N-representability conditions along a potential curve: starting from two Si–H σ bonds and one Si–Si σ bond of disilane with its Si2–H8 bond stretched to 1.75 Å

We compare three geometries.
A. Disilane (H₆Si₂, SMILES [SiH3][SiH3], with its heavy atoms numbered from the left), with its Si2–H8 bond stretched from 1.47 to 1.75 Å. Bond lengths in Å: Si1–Si2 2.31; Si2–H7 1.47.
B. Disilane, with its Si2–H8 bond stretched from 1.47 to 2.10 Å. Bond lengths in Å: Si1–Si2 2.31; Si2–H7 1.47.
C. Disilane, with its Si2–H8 bond stretched from 1.47 to 3.05 Å. Bond lengths in Å: Si1–Si2 2.31; Si2–H7 1.47.

We keep 6 electrons in 6 localized RHF/6-31G orbitals, and freeze the other 28. Filled in the mean field: 1 = σ(Si2–H7), 2 = σ(Si1–Si2), 3 = σ(Si2–H8). Empty: 4 = σ*(Si2–H8), 5 = σ*(Si1–Si2), 6 = σ*(Si2–H7).

H = Σ h_pq E_pq + ½ Σ (pq|rs)(E_pq E_rs − δ_qr E_ps), where E_pq = a_p†a_q + b_p†b_q, and a and b annihilate up and down electrons. Our bounds are for this finite model, defined by these rounded integrals, with h_pq = h_qp, (pq|rs) = (qp|rs) = (rs|pq) and all others zero. Repulsion integrals under 15 were replaced by their mean field. All energies are in millihartree. H leaves out the nuclear repulsion and the frozen electrons' energy, which change with the geometry, so only the gaps can be compared between geometries. Each integral is given at A/B/C.
h11 = −2178/−2156/−2106, h22 = −2064/−2046/−2006, h33 = −2007/−1819/−1501, h44 = −1602/−1597/−1518, h55 = −1457/−1426/−1367, h66 = −1550/−1532/−1472, h12 = −76/−95/−101, h13 = −56/−43/−20, h14 = −56/−48/−32, h15 = 51/52/52, h16 = −77/−68/−52, h23 = −77/−64/−35, h24 = −58/−51/−34, h25 = 220/205/178, h26 = −67/−69/−72, h34 = −130/−163/−216, h35 = 48/48/38, h36 = −60/−59/−60, h45 = 19/25/26, h46 = −39/−43/−35, h56 = 22/54/58
(11|11) = 562/562/561, (11|22) = 268/269/271, (11|33) = 259/242/207, (11|44) = 287/277/260, (11|55) = 261/260/256, (11|66) = 496/498/499, (22|22) = 472/473/472, (22|33) = 253/237/206, (22|44) = 277/269/256, (22|55) = 378/379/378, (22|66) = 287/287/288, (33|33) = 501/447/368, (33|44) = 457/417/344, (33|55) = 245/227/193, (33|66) = 277/256/216, (44|44) = 454/422/358, (44|55) = 263/252/234, (44|66) = 299/287/266, (55|55) = 341/341/340, (55|66) = 272/270/265, (66|66) = 479/481/484
(14|14) = 16/16/16, (16|16) = 125/125/126, (24|24) = 17/17/18, (25|25) = 77/78/77, (26|26) = 17/18/18, (34|34) = 125/126/132, (36|36) = 15/0/0, (45|45) = 15/0/0, (46|46) = 18/17/17, (56|56) = 16/15/15
(11|12) = 0/15/17, (11|16) = −90/−88/−86, (11|25) = −58/−58/−57, (11|26) = 33/35/36, (11|34) = 53/60/74, (11|36) = 30/30/30, (11|45) = 17/17/18, (11|46) = 19/15/0, (11|56) = −18/−19/−19, (22|15) = −25/−26/−26, (22|16) = 44/44/44, (22|34) = 51/58/72, (22|35) = −24/−24/−26, (22|46) = −16/−17/−17, (33|14) = 28/24/16, (33|16) = 40/34/24, (33|23) = 16/17/15, (33|24) = 29/25/17, (33|25) = −52/−44/−32, (33|34) = −78/−73/−75, (33|35) = 0/0/15, (33|45) = −16/−15/−18, (33|46) = 19/17/16, (33|56) = 15/0/0, (44|14) = 19/17/0, (44|16) = 42/39/36, (44|24) = 19/17/0, (44|25) = −57/−54/−49, (44|34) = −64/−52/−30, (55|15) = −15/−16/−17, (55|16) = 37/36/35, (55|34) = 44/49/60, (55|35) = −15/−16/−20, (66|16) = −78/−79/−80, (66|25) = −60/−60/−59, (66|26) = 21/23/24, (66|34) = 53/60/74, (66|36) = 21/21/24
(16|34) = 0/0/15, (25|34) = −16/−18/−21, (34|35) = 0/0/−16

We want one set of conditions that bounds the energy E of the lowest singlet well at all three geometries. Which are needed where? The variational 2-RDM (two-electron reduced density matrix) lower bound, or bootstrap, is a semidefinite program. Its unknowns are the one- and two-body moments (expectation values), and it minimizes ⟨H⟩ under conditions that the true state meets. The moments that it finds, the minimizer, need not be those of any state. They can be taken real, and averaged over spin rotations. We start with the sum rules ⟨N⟩ = 6, ⟨E_pq N⟩ = 6⟨E_pq⟩ and ⟨S²⟩ = 0, and with ⟨O†O⟩ ≥ 0 for every O that removes two electrons (the P condition), adds two (Q) or moves one (G). At each step we try further conditions, going on to larger ones, up to a limit, if none gains much. We shortlist them by their results, and from that list keep the cheapest that lowers the largest gap at least three quarters as much as the best.

For orbital 1, say, α1 = a1†a1, β1 = b1†b1, α1′ = 1 − α1, n1 = E11, m1 = 2 − n1, S1 is its spin, and z1 and d1 project on zero and double occupation. Numbers are computed in floating point unless they are called proved. Proved bounds are rounded outwards. Unproved energies and gains can be off by 1 in their last digit, as we round them so that they add up. Working uses the printed numbers, an expectation value given without working uses the unrounded moments, and a 0 may be a small number rounded.

The upper bounds come from trial states. Their main configurations are given as the number of electrons in each orbital, with their weights rounded down.
At A, the lowest singlet eigenvector is at −7879.953, with 222000 96.4%, 220200 1.8%, 022002 0.96%, 202020 0.54%, 211110 0.04%, 211200 0.02%.
At B, the lowest singlet eigenvector is at −7613.562, with 222000 94.2%, 220200 3.8%, 022002 0.94%, 202020 0.53%, 211110 0.06%, 211200 0.05%.
At C, the lowest singlet eigenvector is at −7170.375, with 222000 79.6%, 220200 15.3%, 220110 1.3%, 221100 0.83%, 022002 0.80%, 202020 0.44%.

Step 1. P, Q and G leave gaps of 1.926, 2.130 and 3.289.

We look at A. We show a few of the moments, rounded, in units of 10⁻⁴. We mostly pick ones that differ a lot from the trial state's, or that a test below depends on.
moment | meaning | trial state | minimizer
m1m2 | holes in σ(Si2–H7) times holes in σ(Si1–Si2) | 4 | 165
m1n5 | holes in σ(Si2–H7) times electrons in σ*(Si1–Si2) | 5 | 175
m1n6 | holes in σ(Si2–H7) times electrons in σ*(Si2–H7) | 400 | 440
n5n6 | electrons in σ*(Si1–Si2) times electrons in σ*(Si2–H7) | 3 | 174
E31² | a pair from σ(Si2–H7) to σ(Si2–H8) | 42 | 94
E52² | a pair from σ(Si1–Si2) to σ*(Si1–Si2) | −1498 | −1626
E61² | a pair from σ(Si2–H7) to σ*(Si2–H7) | −1980 | −2048
Against the trial state, the minimizer changes the terms of H that move no electrons by +3.36. Among the others, it saves most on moving a pair from σ(Si1–Si2) to σ*(Si1–Si2) (−0.99), then a pair from σ(Si2–H7) to σ*(Si2–H7) (−0.85), then a pair from σ(Si1–Si2) to σ*(Si2–H8) (−0.46).
With K = n4 + n5 + n6 electrons excited, ⟨K(K − 1)⟩/⟨K⟩ would be 1 for double excitations alone. It is 1.04 in the trial state and 2.14 in the minimizer, whose excitations come in larger bunches.

To find the numbered tests, we scan thousands of simple inequalities at the minimizer, and pick a few that it breaks, favouring short ones with a large estimated gain.

Erdahl's T1 condition is ⟨O†O + OO†⟩ ≥ 0 for any sum O of products of three annihilators. The three-body terms cancel.
(1) This tests the amplitude for moving a pair from σ(Si2–H7) to σ(Si2–H8) with the T1 operators u = a1b1a6 and v = a3b3a6, writing (u,v) for ⟨u†v + vu†⟩.
(u,u) = ⟨α1β1α6 + α1′β1′α6′⟩ = ⟨½ n6 + z1 − ½ m1n6⟩ = ½(225) + 111 − ½(440) = 3.5
(v,v) = ⟨α3β3α6 + α3′β3′α6′⟩ = ⟨½ n6 + z3 − ½ m3n6⟩ = ½(225) + 198 − ½(151) = 235
(u,v) = ⟨a3†b3†b1a1⟩ = ⟨½ E31²⟩ = ½(94) = 47
For O = 7u − v, (O,O) = 49(3.5) + 235 − 14(47) = −251.5, which is impossible. The trial state gives 141.

We look at B.
moment | meaning | trial state | minimizer
m3n4 | holes in σ(Si2–H8) times electrons in σ*(Si2–H8) | 1626 | 1672
m3n6 | holes in σ(Si2–H8) times electrons in σ*(Si2–H7) | 22 | 282
n4n6 | electrons in σ*(Si2–H8) times electrons in σ*(Si2–H7) | 20 | 275
E52² | a pair from σ(Si1–Si2) to σ*(Si1–Si2) | −1503 | −1619
E61² | a pair from σ(Si2–H7) to σ*(Si2–H7) | −1984 | −2076
Against the trial state, the minimizer changes the terms of H that move no electrons by +3.90. Among the others, it saves most on moving a pair from σ(Si2–H7) to σ*(Si2–H7) (−1.15), then a pair from σ(Si1–Si2) to σ*(Si1–Si2) (−0.91), then an electron from σ*(Si2–H8) to σ*(Si1–Si2) (−0.59).
⟨K(K − 1)⟩/⟨K⟩ is 1.84, against 1.05 in the trial state.

(2) This tests the amplitude for moving an electron from σ*(Si2–H8) to σ*(Si1–Si2) with the T1 operators u = a3a4a6, v = a3a4a5 and w = a3a5a6.
(u,u) = ⟨α3α4α6 + α3′α4′α6′⟩ = ⟨½ m3 − ¼ m3n4 − ¼ m3n6 + ¼ n4n6 + ⅓ S3·S4 + ⅓ S3·S6 + ⅓ S4·S6⟩ = 4
(v,v) = ⟨α3α4α5 + α3′α4′α5′⟩ = ⟨½ m3 − ¼ m3n4 − ¼ m3n5 + ¼ n4n5 + ⅓ S3·S4 + ⅓ S3·S5 + ⅓ S4·S5⟩ = 0
(w,w) = ⟨α3α5α6 + α3′α5′α6′⟩ = ⟨½ m3 − ¼ m3n5 − ¼ m3n6 + ¼ n5n6 + ⅓ S3·S5 + ⅓ S3·S6 + ⅓ S5·S6⟩ = 365
(u,v) = ⟨−a6†a5α3′ + a6†a5α4⟩ = ⟨−⅙ E65m3 + ⅙ E65n4 − ⅙ E63E35 − ⅙ E45E64⟩ = 3
(u,w) = ⟨−a5†a4α3′ + a5†a4α6⟩ = ⟨−⅙ E54m3 + ⅙ E54n6 − ⅙ E53E34 − ⅙ E64E56⟩ = 74
(v,w) = ⟨a6†a4α3′ − a6†a4α5⟩ = ⟨⅙ E64m3 − ⅙ E64n5 + ⅙ E63E34 + ⅙ E54E65⟩ = 36
For O = 4u + 2v − w, (O,O) = 16(4) + 4(0) + 365 + 16(3) − 8(74) − 4(36) = −259, which is impossible. The trial state gives 143.

We look at C.
moment | meaning | trial state | minimizer
m1m2 | holes in σ(Si2–H7) times holes in σ(Si1–Si2) | 5 | 178
m2n5 | holes in σ(Si1–Si2) times electrons in σ*(Si1–Si2) | 233 | 336
m2n6 | holes in σ(Si1–Si2) times electrons in σ*(Si2–H7) | 11 | 186
n5n6 | electrons in σ*(Si1–Si2) times electrons in σ*(Si2–H7) | 8 | 174
E52² | a pair from σ(Si1–Si2) to σ*(Si1–Si2) | −1445 | −1628
Against the trial state, the minimizer changes the terms of H that move no electrons by +5.34. Among the others, it saves most on moving a pair from σ(Si1–Si2) to σ*(Si1–Si2) (−1.41), then a pair from σ(Si2–H7) to σ*(Si2–H7) (−1.20), then two electrons from σ(Si1–Si2) and σ(Si2–H8) to σ*(Si2–H8) and σ*(Si1–Si2) (−0.94).
⟨K(K − 1)⟩/⟨K⟩ is 1.25, against 1.03 in the trial state.

T2 is like T1, but for products of a creator followed by two annihilators. T2′ extends T2 by letting each of its two squares add its own single annihilators, on any of the same orbitals, to O.
(3) This tests the amplitude for moving an electron from σ*(Si2–H8) to σ*(Si2–H7) with the T2′ operators u = E51a6, v = E51a4 and w = m3a6.
(u,u) = ⟨n6 + ½ m1n5 − ½ m1n6 − ½ n5n6 − 2 S1·S5⟩ = 290 + ½(172) − ½(473) − ½(174) − 2(−1) = 54.5
(v,v) = ⟨n4 − ½ m1n4 + ½ m1n5 − ½ n4n5 − 2 S1·S5⟩ = 3485 − ½(286) + ½(172) − ½(295) − 2(−1) = 3282.5
(w,w) = ⟨m3 + 2 z3⟩ = 3687 + 2(1763) = 7213
(u,v) = ⟨E64 − ½ E64m1 − ½ E64n5⟩ = 400 − ½(13) − ½(−82) = 434.5
(u,w) = ⟨E51m3⟩ = 378
(v,w) = 0
For O = 20u − 3v − w, (O,O) = 400(54.5) + 9(3282.5) + 7213 − 120(434.5) − 40(378) + 6(0) = −8704.5, which is impossible. The trial state gives 12836. Mixing in 8704.5/21540.5 ≈ 40% of the trial state would repair it, so alone it can close at most that much of the gap.

(4) This tests the amplitude for moving an electron from σ(Si2–H7) to σ*(Si2–H8) with the T1 operators u = b2a4a5, v = a1b2a5 and w = a2b2a5.
(u,u) = ⟨β2α4α5 + β2′α4′α5′⟩ = ⟨½ m2 − ¼ m2n4 − ¼ m2n5 + ¼ n4n5 − ⅓ S2·S4 − ⅓ S2·S5 + ⅓ S4·S5⟩ = −1, which is already impossible
(v,v) = ⟨α1β2α5 + α1′β2′α5′⟩ = ⟨½ n5 + ¼ m1m2 − ¼ m1n5 − ¼ m2n5 − ⅓ S1·S2 + ⅓ S1·S5 − ⅓ S2·S5⟩ = 101
(w,w) = ⟨α2β2α5 + α2′β2′α5′⟩ = ⟨½ n5 + z2 − ½ m2n5⟩ = 97
(u,v) = ⟨a4†a1β2′ − a4†a1α5⟩ = ⟨⅓ E41m2 − ⅙ E41n5 − ⅙ E42E21 + ⅙ E51E45⟩ = −27
(u,w) = ⟨a4†a2β2′ − a4†a2α5⟩ = ⟨½ E42m2 − ⅙ E42n5 + ⅙ E52E45⟩ = −27
(v,w) = ⟨−a2†a1β2′ + a2†a1α5⟩ = ⟨−½ m2E21 + ⅙ E21n5 − ⅙ E51E25⟩ = −3
For O = 4u + v + w, (O,O) = 16(−1) + 101 + 97 + 8(−27) + 8(−27) + 2(−3) = −256, which is impossible. The trial state gives 178.

Braces limit O to some orbitals. Three sets in braces give the orbitals for each of O's three factors. Doublet or quartet limits O to that spin.
A condition's cost is its number of Lagrange multipliers: one for an equation or inequality, and r(r + 1)/2 for each spin block with r rows, which makes 2034 for P, Q and G. Its gain is the rise in the bound when we add it and solve again.
To search for good orbitals for a type of condition, we estimate the gains of many choices at one geometry, solve with up to three of the most promising, and list the best at that geometry. Other candidates may just take the orbitals of a numbered test. In all we solve with 33 conditions, and list 15. From a long list like this one we also drop some at random, but never the best of all at that geometry.
condition | cost | gain at A | gain at B | gain at C | largest gap
(3) alone | 1 | 0.000 | 0.000 | 0.027 | 3.262
(1) with any coefficients | 3 | 0.088 | 0.000 | 0.000 | 3.289
(4) with any coefficients | 6 | 0.001 | 0.010 | 0.061 | 3.228
(3) with any coefficients | 6 | 0.000 | 0.003 | 0.034 | 3.255
T1 on {2}{5}{1,2,4} | 18 | 0.005 | 0.024 | 0.062 | 3.227
T1 on {3}{4,5}{5,6} | 34 | 0.058 | 0.147 | 0.039 | 3.250
T2 on {3,5} | 39 | 0.000 | 0.000 | 0.007 | 3.282
quartet T2 on {4,5,6} | 45 | 0.485 | 0.435 | 0.180 | 3.109
T2′ on {4,6} | 81 | 0.004 | 0.008 | 0.000 | 3.289
(1) for every choice of orbitals | 120 | 0.101 | 0.001 | 0.000 | 3.289
doublet T2 on {4,5,6}†{1}{4,5,6} | 171 | 0.290 | 0.322 | 0.187 | 3.102
T1 on {3}{1,2,4}{4,5,6} | 189 | 0.514 | 0.351 | 0.392 | 2.897
T1 on {1,3,4,6} | 220 | 0.327 | 0.320 | 0.511 | 2.778
T2′ on {4,5,6}†{4,5}{4,6} | 423 | 0.494 | 0.465 | 0.262 | 3.027
T1 on {1,5}{2,3}{2,4,5,6} | 484 | 0.535 | 0.644 | 0.957 | 2.332
We keep T1 on {1,5}{2,3}{2,4,5,6}, and the gaps become 1.391, 1.486 and 2.332.

Step 2. The largest gap is at C.
moment | meaning | trial state | minimizer
m1m2 | holes in σ(Si2–H7) times holes in σ(Si1–Si2) | 5 | 183
m1n5 | holes in σ(Si2–H7) times electrons in σ*(Si1–Si2) | 9 | 179
m2n4 | holes in σ(Si1–Si2) times electrons in σ*(Si2–H8) | 94 | 166
m3n4 | holes in σ(Si2–H8) times electrons in σ*(Si2–H8) | 6748 | 6799
E42E53 | electrons from σ(Si1–Si2) to σ*(Si2–H8) and from σ(Si2–H8) to σ*(Si1–Si2) | −450 | −651
⟨K(K − 1)⟩/⟨K⟩ is 1.23, against 1.03 in the trial state.

(5) This tests the amplitude for moving an electron from σ(Si2–H8) to σ*(Si1–Si2) with the T1 operators u = a2b3a4 and v = a2a4b5.
(u,u) = ⟨α2β3α4 + α2′β3′α4′⟩ = ⟨½ n4 + ¼ m2m3 − ¼ m2n4 − ¼ m3n4 − ⅓ S2·S3 + ⅓ S2·S4 − ⅓ S3·S4⟩ = ½(3478) + ¼(112) − ¼(166) − ¼(6799) − ⅓(−7) + ⅓(−7) − ⅓(−61) ≈ 46
(v,v) = ⟨α2α4β5 + α2′α4′β5′⟩ = ⟨½ m2 − ¼ m2n4 − ¼ m2n5 + ¼ n4n5 + ⅓ S2·S4 − ⅓ S2·S5 − ⅓ S4·S5⟩ = ½(183) − ¼(166) − ¼(292) + ¼(271) + ⅓(−7) − ⅓(−11) − ⅓(−106) ≈ 81
(u,v) = ⟨b5†b3α2′ − b5†b3α4⟩ = ⟨⅓ E53m2 − ⅓ E53n4 − ⅙ E52E23 − ⅙ E43E54⟩ = ⅓(−5) − ⅓(140) − ⅙(17) − ⅙(97) ≈ −67
For O = 5u + 4v, (O,O) = 25(46) + 16(81) + 40(−67) = −234, which is impossible. The trial state gives 280.

(6) This tests the amplitude for moving an electron from σ*(Si2–H8) to σ*(Si2–H7) with the T2 operators u = E21a6, v = E21a4 and w = E12a6.
(u,u) = ⟨m1 − ½ m1m2 − ½ m1n6 + ½ m2n6 − 2 S1·S2⟩ = 241 − ½(183) − ½(449) + ½(167) − 2(−2) = 12.5
(v,v) = ⟨m1 − ½ m1m2 − ½ m1n4 + ½ m2n4 − 2 S1·S2⟩ = 241 − ½(183) − ½(295) + ½(166) − 2(−2) = 89
(w,w) = ⟨m2 − ½ m1m2 + ½ m1n6 − ½ m2n6 − 2 S1·S2⟩ = 183 − ½(183) + ½(449) − ½(167) − 2(−2) = 236.5
(u,v) = ⟨−½ E64m1 + ½ E64m2⟩ = −½(9) + ½(−73) = −41
(u,w) = ⟨E21²⟩ = 56
(v,w) = 0
For O = 5u + 2v − w, (O,O) = 25(12.5) + 4(89) + 236.5 + 20(−41) − 10(56) − 4(0) = −475, which is impossible. The trial state gives 1323.

We solve with 18 conditions, and list 8.
condition | cost | gain at A | gain at B | gain at C | largest gap
(6) with any coefficients | 6 | 0.044 | 0.105 | 0.031 | 2.301
T1 on {2}{4}{3,5} | 13 | 0.037 | 0.005 | 0.026 | 2.306
doublet T2 on {1,2,4,6}†{1}{3,6} | 136 | 0.034 | 0.009 | 0.031 | 2.301
doublet T1 on {2,4}{3,5}{2,3,4,5} | 136 | 0.171 | 0.143 | 0.157 | 2.175
quartet T2 on {1,3,4,6} | 300 | 0.242 | 0.209 | 0.322 | 2.010
doublet T1 on {2,3,5}{2,3,5}{2,3,4,6} | 351 | 0.462 | 0.329 | 0.343 | 1.989
T2 on {4,5,6} | 423 | 0.274 | 0.188 | 0.094 | 2.238
T1 on {4,6}{1,3,4}{1,3,5,6} | 480 | 0.496 | 0.366 | 0.492 | 1.840
We keep T1 on {4,6}{1,3,4}{1,3,5,6}, and the gaps become 0.895, 1.120 and 1.840.

Step 3. The largest gap is at C.
moment | meaning | trial state | minimizer
m1m2 | holes in σ(Si2–H7) times holes in σ(Si1–Si2) | 5 | 153
m1n6 | holes in σ(Si2–H7) times electrons in σ*(Si2–H7) | 407 | 438
m2n6 | holes in σ(Si1–Si2) times electrons in σ*(Si2–H7) | 11 | 158
E61² | a pair from σ(Si2–H7) to σ*(Si2–H7) | −1977 | −2021
E42E53 | electrons from σ(Si1–Si2) to σ*(Si2–H8) and from σ(Si2–H8) to σ*(Si1–Si2) | −450 | −686

(7) This tests the amplitude for moving an electron from σ*(Si1–Si2) to σ*(Si2–H7) with the T1 operators u = a1b2a6, v = a1a6b6 and w = a1b2a5.
(u,u) = ⟨α1β2α6 + α1′β2′α6′⟩ = ⟨½ n6 + ¼ m1m2 − ¼ m1n6 − ¼ m2n6 − ⅓ S1·S2 + ⅓ S1·S6 − ⅓ S2·S6⟩ = 29
(v,v) = ⟨α1α6β6 + α1′α6′β6′⟩ = ⟨½ m1 + d6 − ½ m1n6⟩ = 9
(w,w) = ⟨α1β2α5 + α1′β2′α5′⟩ = ⟨½ n5 + ¼ m1m2 − ¼ m1n5 − ¼ m2n5 − ⅓ S1·S2 + ⅓ S1·S5 − ⅓ S2·S5⟩ = 102
(u,v) = ⟨b6†b2α1′ − b6†b2α6⟩ = ⟨−½ E62n6 + ⅓ E62m1 − ⅙ E61E12⟩ = 10
(u,w) = ⟨a6†a5 − a6†a5α1′ − a6†a5β2′⟩ = ⟨½ E65 − ⅙ E65m1 − ⅓ E65m2 − ⅙ E61E15 + ⅙ E62E25⟩ = −51
(v,w) = ⟨−a6†b6†b2a5⟩ = ⟨−½ E62E65⟩ = −1
For O = 4u − 3v + 2w, (O,O) = 16(29) + 9(9) + 4(102) − 24(10) + 16(−51) − 12(−1) = −91, which is impossible. The trial state gives 89.

(8) This tests the amplitude for moving a pair from σ(Si2–H7) to σ*(Si2–H7) with the T2′ operators u = m1a6, v = m2a6 and w = E61a1.
(u,u) = ⟨m1 + 2 z1⟩ = 236 + 2(109) = 454
(v,v) = ⟨m2 + 2 z2⟩ = 180 + 2(70) = 320
(w,w) = ⟨1 − m1 − ½ n6 + z1 + ½ m1n6⟩ = 10000 − 236 − ½(280) + 109 + ½(438) = 9952
(u,v) = ⟨m1m2⟩ = 153
(u,w) = ⟨E61²⟩ = −2021
(v,w) = 0
For O = 5u − 2v + w, (O,O) = 25(454) + 4(320) + 9952 − 20(153) + 10(−2021) − 4(0) = −688, which is impossible. The trial state gives 1543.

We can ask that a few orbitals have a positive reduced density matrix, with only the electron numbers and spins that the other orbitals can complete. Its higher moments are new unknowns, shared with any other condition on those orbitals.
We solve with 23 conditions, and list 11.
condition | cost | gain at A | gain at B | gain at C | largest gap
(8) with any coefficients | 6 | 0.015 | 0.003 | 0.011 | 1.829
(7) with any coefficients | 6 | 0.011 | 0.000 | 0.016 | 1.824
T2′ on {5,6} | 81 | 0.000 | 0.000 | 0.000 | 1.840
T2′ on {1,2} | 81 | 0.000 | 0.000 | 0.000 | 1.840
density matrix of {1,2,6} | 105 | 0.159 | 0.147 | 0.163 | 1.677
T2 on {2,3,5} | 423 | 0.032 | 0.016 | 0.050 | 1.790
T1 on {2,3}{3,4,5}{1,2,4,5} | 480 | 0.146 | 0.196 | 0.281 | 1.559
quartet T2 on {1,2,3,5}†{2,4,5,6}{3,4,5,6} | 820 | 0.161 | 0.171 | 0.321 | 1.519
T1 on {1,2,3,4,6} | 875 | 0.316 | 0.410 | 0.482 | 1.358
T1 on {2,3,4}{3,4,6}{1,2,3,4,5} | 1171 | 0.269 | 0.345 | 0.555 | 1.285
doublet T2 on {1,2,3,5}†{2,3}{2,3,4,5} | 1176 | 0.113 | 0.115 | 0.147 | 1.693
We keep T1 on {1,2,3,4,6}, and the gaps become 0.579, 0.710 and 1.358.

Step 4. The largest gap is at C.
moment | meaning | trial state | minimizer
m1m2 | holes in σ(Si2–H7) times holes in σ(Si1–Si2) | 5 | 122
m1n5 | holes in σ(Si2–H7) times electrons in σ*(Si1–Si2) | 9 | 116
m2n6 | holes in σ(Si1–Si2) times electrons in σ*(Si2–H7) | 11 | 124
E52² | a pair from σ(Si1–Si2) to σ*(Si1–Si2) | −1445 | −1505
E52E43 | electrons from σ(Si1–Si2) to σ*(Si1–Si2) and from σ(Si2–H8) to σ*(Si2–H8) | 339 | 485

We solve with 18 conditions, and list 8.
condition | cost | gain at A | gain at B | gain at C | largest gap
quartet T2 on {2,3,4,5} | 300 | 0.105 | 0.089 | 0.111 | 1.247
T2 on {4,5,6} | 423 | 0.055 | 0.048 | 0.004 | 1.354
T2 on {2,3,5} | 423 | 0.020 | 0.012 | 0.034 | 1.324
doublet T1 on {1,2,3}{1,3,5}{2,3,4,5,6} | 1176 | 0.105 | 0.154 | 0.313 | 1.045
T1 on {2,3,5}{1,2,3,5}{2,3,4,6} | 1217 | 0.137 | 0.185 | 0.333 | 1.025
quartet T2 on {1,2,3,4,5,6}†{1,3,4,5}{2,3,4,5} | 1830 | 0.312 | 0.331 | 0.493 | 0.865
all of T1 | 2695 | 0.369 | 0.443 | 0.769 | 0.589
T2′ on {1,2,3,5} | 2928 | 0.154 | 0.162 | 0.246 | 1.112
We keep all of T1, and the gaps become 0.210, 0.267 and 0.589.

Step 5. The largest gap is at C.
moment | meaning | trial state | minimizer
m1m2 | holes in σ(Si2–H7) times holes in σ(Si1–Si2) | 5 | 74
m1n5 | holes in σ(Si2–H7) times electrons in σ*(Si1–Si2) | 9 | 69
m2n6 | holes in σ(Si1–Si2) times electrons in σ*(Si2–H7) | 11 | 75
E52² | a pair from σ(Si1–Si2) to σ*(Si1–Si2) | −1445 | −1482
E61E43 | electrons from σ(Si2–H7) to σ*(Si2–H7) and from σ(Si2–H8) to σ*(Si2–H8) | −227 | −304

We solve with 15 conditions, and list 6.
condition | cost | gain at A | gain at B | gain at C | largest gap
density matrix of {1,2,3,4} | 860 | 0.052 | 0.061 | 0.118 | 0.471
quartet T2 on {2,3,4,5,6} | 1275 | 0.055 | 0.041 | 0.021 | 0.568
T2 on {1,4,5,6} | 2380 | 0.033 | 0.029 | 0.008 | 0.581
T2′ on {1,4,5,6} | 2928 | 0.049 | 0.049 | 0.033 | 0.556
doublet T2 on {4,5,6}†{3,4,5}{1,2,3,4,6} | 3081 | 0.016 | 0.010 | 0.048 | 0.541
T2′ on {4,5,6}†{1,2,3,4,5}{1,2,3,4,6} | 7590 | 0.103 | 0.132 | 0.287 | 0.302
We keep T2′ on {4,5,6}†{1,2,3,4,5}{1,2,3,4,6}, and the gaps become 0.107, 0.135 and 0.302.

The non-parallelity error, the largest gap less the smallest, has gone from 1.363 to 0.195. For comparison, P, Q and G would leave 0.210, 0.267 and 0.589 with all of T1 at a cost of 2695, or 0.008, 0.011 and 0.033 with all of T2′ at a cost of 30201.

For the conditions that we kept, the Lagrange multipliers write H as a constant plus terms with nonnegative expectation values (a sum-of-squares certificate, too long to print). Rounding them and the trial states, checking in exact arithmetic and rounding the result outwards proves −7880.061 ≤ E(A) ≤ −7879.953, −7613.698 ≤ E(B) ≤ −7613.561 and −7170.677 ≤ E(C) ≤ −7170.374.
Evaluating the certificate in the trial state shows where the remaining gap at C is, rounded so as to add up: 0.003 in P, 0.027 in Q, 0.059 in G, 0.132 in all of T1 and 0.081 in T2′ on {4,5,6}†{1,2,3,4,5}{1,2,3,4,6}. The other conditions have under 0.001 each.